Choosing moments to bound the energy of 6-aminofulvene in the Pariser–Parr–Pople model

The molecule is C₆H₇N, with the SMILES NC=C1C=CC=C1. Its seven heavy atoms, numbered in that order, have one π orbital each, and the seven bonds are 1–2–…–7 and 3–7. The Hamiltonian is H = −t Σ hᵢⱼ + Σ εᵢnᵢ + U Σ nᵢ↑nᵢ↓ + Σ Vᵢⱼ(nᵢ − zᵢ)(nⱼ − zⱼ), where hᵢⱼ = Σσ (c†ᵢσ cⱼσ + h.c.) hops along a bond. Here t = 2.4 eV and U = 11.26 eV. The site energy εᵢ is −10 eV on nitrogen 1, and 0 elsewhere. The core charge zᵢ is 2 on atom 1, and 1 elsewhere. The geometry is idealized as flat, with bonds of 1.4 Å, regular rings, radial bonds from the rings and 120° angles in the chains; 1–2–3–7 is trans. The last sum has each pair of atoms once. At r Å apart, Vᵢⱼ is Ohno's form U/√(1 + (Ur/14.4)²) rounded to 0.01 eV, which at the shortest distances gives 7.59 eV at 1.40 Å, 5.54 eV at 2.265 Å and 5.25 eV at 2.425 Å.

E₀ is the lowest energy of this finite lattice model with eight π electrons. Which of 10 families of constraints raise a lower bound on it most cheaply?

Bounds are rounded outwards (lower ones down, upper ones up). Unless stated otherwise, gaps and percentages come from the printed numbers.

The Hückel levels are −10.578, −5.019, −2.238, −1.483, 0.914, 3.883 and 4.520 eV, so eight free electrons close a shell below a gap of 2.397 eV, at a total of −38.64 eV. With the interaction, the best determinant found gives E₀ ≤ −22.043 eV, and a Lanczos vector of spin 0 over 1225 determinants gives E₀ ≤ −22.913 eV. Their difference, 0.870 eV, serves as the correlation energy.

A ground state makes the matrix ⟨A†B⟩ positive semidefinite for A, B in any list of operators, and has ⟨A†(Σnᵢ − 8)⟩ = 0, so the least ⟨H⟩ under these conditions is a lower bound. The first list has 1, cᵢσ, nᵢ, nᵢ↑nᵢ↓, cᵢ↑cᵢ↓, the spins Sᵢ and their adjoints. Averaging over spin rotations leaves 161 unknown moments, and the bound is −27.825 eV. No state has the optimal moments found. They make atom 5 empty, single and double with probabilities p₀ = 0.000, p₁ = 0.964 and p₂ = 0.036, for which Cauchy–Schwarz limits √(⟨h₄₅⟩² + ⟨h₅₆⟩²) to √(8p₁)(√p₀ + √p₂) = 0.53, yet they have √(1.581² + 0.958²) = 1.85.

At atom 3 the equations of motion are
  [c₃↑, H] = −2.4c₂↑ − 2.4c₄↑ − 2.4c₇↑ + 11.26n₃↓c₃↑ + φc₃↑,
  [n₃↓c₃↑, H] = 11.26n₃↓c₃↑ + φn₃↓c₃↑ − 2.4(n₃↓c₂↑ − S⁻₃c₂↓ + c†₂↓c₃↑c₃↓) − 2.4(n₃↓c₄↑ − S⁻₃c₄↓ + c†₄↓c₃↑c₃↓) − 2.4(n₃↓c₇↑ − S⁻₃c₇↓ + c†₇↓c₃↑c₃↓),
where φ = 7.59(n₂ − 1) + 7.59(n₄ − 1) + 7.59(n₇ − 1) + 5.54(n₅ − 1) + … is the potential of the other atoms.
They suggest some of these 10 candidates, each taken together with adjoints, spin-rotated images and i ↔ j:
- Hubbard operators: nᵢ↓cᵢ↑ on the 7 atoms
- bond hops: c†ᵢσ cⱼσ′ on the 7 bonds
- bond pairs: cᵢσ cⱼσ′ on the 7 bonds
- spin-dressed electrons: Sᶻᵢcⱼ↑ + S⁻ᵢcⱼ↓ on the 7 bonds
- pair-dressed holes: c†ⱼ↓cᵢ↑cᵢ↓ on the 7 bonds
- assisted hops: Σσ (nᵢ,−σ − ½)c†ᵢσ cⱼσ on the 7 bonds
- distant spin dressings: Sᶻᵢcₖ↑ + S⁻ᵢcₖ↓ on the 8 pairs i, k two bonds apart
- distant pair dressings: c†ₖ↓cᵢ↑cᵢ↓ on the 8 pairs i, k two bonds apart
- three-site density matrices: ρ ⪰ 0 on the 8 connected triples
- stationarity conditions: ⟨[H, A†B]⟩ = 0, true of any eigenstate, for A and B of the form cᵢ↑ or nᵢ↓cᵢ↑

Each round tries every candidate left. The table gives the share of the remaining gap that it closes, and in brackets the moments that it adds. Of those that close at least 2% and a third of the round's largest share, the best per added moment is kept. A row ends when its family is kept. We stop after six rounds. Figures for sets whose bounds aren't printed use unrounded values.

candidate | round 1 | round 2 | round 3 | round 4 | round 5 | round 6
Hubbard operators | 46% (63)
bond hops | 72% (195) | 57% (181)
bond pairs | 38% (91) | 17% (77) | 10% (61) | 16% (61)
spin-dressed electrons | 0% (167) | 11% (216) | 25% (192)
pair-dressed holes | 28% (152) | 1% (208) | 11% (192) | 22% (304) | 12% (288) | 13% (232)
assisted hops | 27% (353) | 6% (324) | 18% (436) | 13% (412) | 10% (412) | 8% (284)
distant spin dressings | 0% (204) | 5% (254) | 12% (220) | 10% (332) | 13% (332) | 19% (316)
distant pair dressings | 6% (184) | 5% (248) | 4% (238) | 3% (365) | 8% (336) | 8% (304)
three-site density matrices | 64% (589) | 52% (544) | 38% (472) | 44% (408) | 34% (392)
stationarity conditions | 0% (84) | 0% (84) | 0.4% (77) | 0.3% (77) | 0.1% (77) | 0.2% (77)

round | added | moments | largest block | seconds for the kept set | E₀ ≥ | gap/correlation energy
1 | Hubbard operators | 224 | 14 | 0.1 | −25.577 | 306%
2 | bond hops | 405 | 28 | 0.4 | −24.050 | 131%
3 | spin-dressed electrons | 597 | 28 | 0.7 | −23.769 | 98%
4 | bond pairs | 658 | 28 | 1.1 | −23.636 | 83%
5 | three-site density matrices | 1050 | 28 | 3.0 | −23.387 | 54%
6 | distant spin dressings | 1366 | 44 | 4.6 | −23.298 | 44%

The spin-dressed electrons work together with the Hubbard operators: they raise the bound by under 0.001 eV in round 1, but by 0.285 eV in round 2. Once the Hubbard operators are in, the gain from bond pairs falls from 1.853 eV to 0.457 eV. Leaving one family out of the final set multiplies its gap by 1.24 (Hubbard operators), 2.1 (bond hops), 1.51 (spin-dressed electrons), 1.02 (bond pairs), 1.64 (three-site density matrices) and 1.23 (distant spin dressings).

Here are some uncertified moments of the optima found, beside the trial state's. Some spin correlations are left out.

moment | round 1 | round 2 | round 6 | trial state
⟨n₁⟩ | 1.654 | 1.664 | 1.691 | 1.693
⟨n₂⟩ | 1.017 | 1.032 | 1.009 | 0.974
⟨n₃⟩ | 1.070 | 1.073 | 1.064 | 1.077
⟨n₄⟩ | 1.105 | 1.087 | 1.100 | 1.105
⟨n₅⟩ | 1.038 | 1.042 | 1.028 | 1.032
⟨n₁↑n₁↓⟩ | 0.659 | 0.668 | 0.698 | 0.701
⟨n₂↑n₂↓⟩ | 0.194 | 0.194 | 0.207 | 0.195
⟨n₃↑n₃↓⟩ | 0.256 | 0.243 | 0.247 | 0.254
⟨n₄↑n₄↓⟩ | 0.233 | 0.214 | 0.241 | 0.249
⟨n₅↑n₅↓⟩ | 0.205 | 0.194 | 0.204 | 0.209
⟨h₁₂⟩ | 1.140 | 1.098 | 1.062 | 1.090
⟨h₂₃⟩ | 1.280 | 1.200 | 1.332 | 1.381
⟨h₃₄⟩ | 0.963 | 0.987 | 0.887 | 0.811
⟨h₃₇⟩ | 0.938 | 0.983 | 0.878 | 0.807
⟨h₄₅⟩ | 1.423 | 1.387 | 1.480 | 1.541
⟨S₁·S₂⟩ | – | – | −0.098 | −0.107
⟨S₂·S₃⟩ | – | – | −0.238 | −0.249
⟨S₃·S₄⟩ | – | – | −0.099 | −0.077
⟨S₃·S₇⟩ | – | – | −0.097 | −0.076

The mean occupations per one-electron orbital, each rounded on its own, are:

level | round 1 | round 2 | round 6 | trial state
−10.578 | 1.857 | 1.858 | 1.876 | 1.880
−5.019 | 1.996 | 1.994 | 1.978 | 1.978
−2.238 | 1.956 | 1.932 | 1.901 | 1.895
−1.483 | 1.855 | 1.799 | 1.888 | 1.935
0.914 | 0.311 | 0.362 | 0.290 | 0.228
3.883 | 0.009 | 0.023 | 0.034 | 0.038
4.520 | 0.017 | 0.031 | 0.032 | 0.046

With the multipliers checked in interval arithmetic, the families kept give −23.298 ≤ E₀ ≤ −22.913 eV.